A sum of squares for three coupled anharmonic coordinates

(a) A particle in three dimensions has H = −∇² + V with V = x⁴/4 + y²z² + z⁴ + xz/4 + y² − z²/4 (ħ²/2m = 1). E₀ is its lowest energy. Enclose E₀ between a sum of squares and a Gaussian.
(b) As in (a), with V = 2x⁴ + y²z² + z⁴ + xz/4 + y² − z²/4.
(c) As in (a), with V = 9x⁴ + y²z² + z⁴ + xz/4 + y² − z²/4.

Bounds are rounded outwards (lower ones down, upper ones up). Gaps and percentages come from the rounded numbers as printed.

(a) For any real vector field W, H = ΣAᵢ†Aᵢ + U with Aᵢ = ∂ᵢ + Wᵢ and U = V + div W − |W|². So E₀ ≥ min U.

W = (2x/3, 2y/3, 2z/3) has div W = 2 and |W|² = 4x²/9 + 4y²/9 + 4z²/9, so
  U = x⁴/4 + y²z² + z⁴ − 4x²/9 + xz/4 + 5y²/9 − 25z²/36 + 2
    = (1/4)(x² − z²/2 − 8/9)² + (15/16)(z² − 22/45)² + (1/4)(xz + 1/2)² + y²z² + 5y²/9 + 9823/6480
and E₀ ≥ 9823/6480 > 1.51.

W = (x/2, y, z) has div W = 5/2 and |W|² = x²/4 + y² + z², so
  U = x⁴/4 + y²z² + z⁴ − x²/4 + xz/4 − 5z²/4 + 5/2
    = (1/4)(x² − 2z²/3 − 1/2)² + (8/9)(z² − 51/64)² + (1/3)(xz + 3/8)² + y²z² + 935/512
and E₀ ≥ 935/512 > 1.82.

W = (3x/5 + z/10, y, x/10 + 4z/5) has div W = 12/5 and |W|² = 37x²/100 + 7xz/25 + y² + 13z²/20, so
  U = x⁴/4 + y²z² + z⁴ − 37x²/100 − 3xz/100 − 9z²/10 + 12/5
    = (1/4)(x² − 2z²/5 − 37/50)² + (24/25)(z² − 131/240)² + (1/5)(xz − 3/40)² + y²z² + 47423/24000
and E₀ ≥ 47423/24000 > 1.97.

Upper bound. Let ψ² be Gaussian with covariance C = [[α, 0, κ], [0, β, 0], [κ, 0, δ]] and mean 0, so that its kinetic energy is tr C⁻¹/4. Here ⟨V⟩ = 3α²/4 + βδ + 3δ² + κ/4 + β − δ/4. With α = 1/2, β = 1/2, δ = 1/3 and κ = 0, E₀ ≤ (1/2 + 1/2 + 3/4) + (3/16 + 1/6 + 1/3 + 1/2 − 1/12) = 137/48 < 2.86.

So 1.97 ≤ E₀ ≤ 2.86, a gap of 31% of the zero-point energy (2.85). Numerically (uncertified) E₀ ≈ 2.795. On the same scale the lower bounds 1.51, 1.82 and 1.97 miss it by 45%, 34% and 29%, and the upper by 2.3%.

(b) W = (x, y, z) has div W = 3 and |W|² = x² + y² + z², so
  U = 2x⁴ + y²z² + z⁴ − x² + xz/4 − 5z²/4 + 3
    = 2(x² − z²/8 − 1/4)² + (31/32)(z² − 22/31)² + (1/2)(xz + 1/4)² + y²z² + 2337/992
and E₀ ≥ 2337/992 > 2.355.

W = (5x/4 + z/20, y, x/20 + 3z/4) has div W = 3 and |W|² = 313x²/200 + xz/5 + y² + 113z²/200, so
  U = 2x⁴ + y²z² + z⁴ − 313x²/200 + xz/20 − 163z²/200 + 3
    = 2(x² − z²/16 − 313/800)² + (127/128)(z² − 23/50)² + (1/4)(xz + 1/10)² + y²z² + 12407/5000
and E₀ ≥ 12407/5000 > 2.481.

Upper bound. Here ⟨V⟩ = 6α² + βδ + 3δ² + κ/4 + β − δ/4. With α = 1/4, β = 1/2, δ = 1/3 and κ = −1/150, E₀ ≤ (1875/1874 + 1/2 + 5625/7496) + (3/8 + 1/6 + 1/3 − 1/600 + 1/2 − 1/12) < 3.541.

So 2.481 ≤ E₀ ≤ 3.541, a gap of 30% of the zero-point energy (3.50). Numerically (uncertified) E₀ ≈ 3.4646. On the same scale the lower bounds 2.355 and 2.481 miss it by 32% and 28%, and the upper by 2.2%.

(c) W = (x, y, z) has div W = 3 and |W|² = x² + y² + z², so
  U = 9x⁴ + y²z² + z⁴ − x² + xz/4 − 5z²/4 + 3
    = 9(x² − z²/18 − 1/9)² + (35/36)(z² − 7/10)² + (xz + 1/8)² + y²z² + x² + 767/320
and E₀ ≥ 767/320 > 2.39.

W = (2x, y, z) has div W = 4 and |W|² = 4x² + y² + z², so
  U = 9x⁴ + y²z² + z⁴ − 4x² + xz/4 − 5z²/4 + 4
    = 9(x² − z²/18 − 2/9)² + (35/36)(z² − 53/70)² + (xz + 1/8)² + y²z² + 6681/2240
and E₀ ≥ 6681/2240 > 2.98.

Upper bound. Here ⟨V⟩ = 27α² + βδ + 3δ² + κ/4 + β − δ/4. With α = 1/6, β = 1/2, δ = 1/3 and κ = 0, E₀ ≤ (3/2 + 1/2 + 3/4) + (3/4 + 1/6 + 1/3 + 1/2 − 1/12) = 53/12 < 4.42.

So 2.98 ≤ E₀ ≤ 4.42, a gap of 33% of the zero-point energy (4.36). Numerically (uncertified) E₀ ≈ 4.335. On the same scale the lower bounds 2.39 and 2.98 miss it by 45% and 31%, and the upper by 1.9%.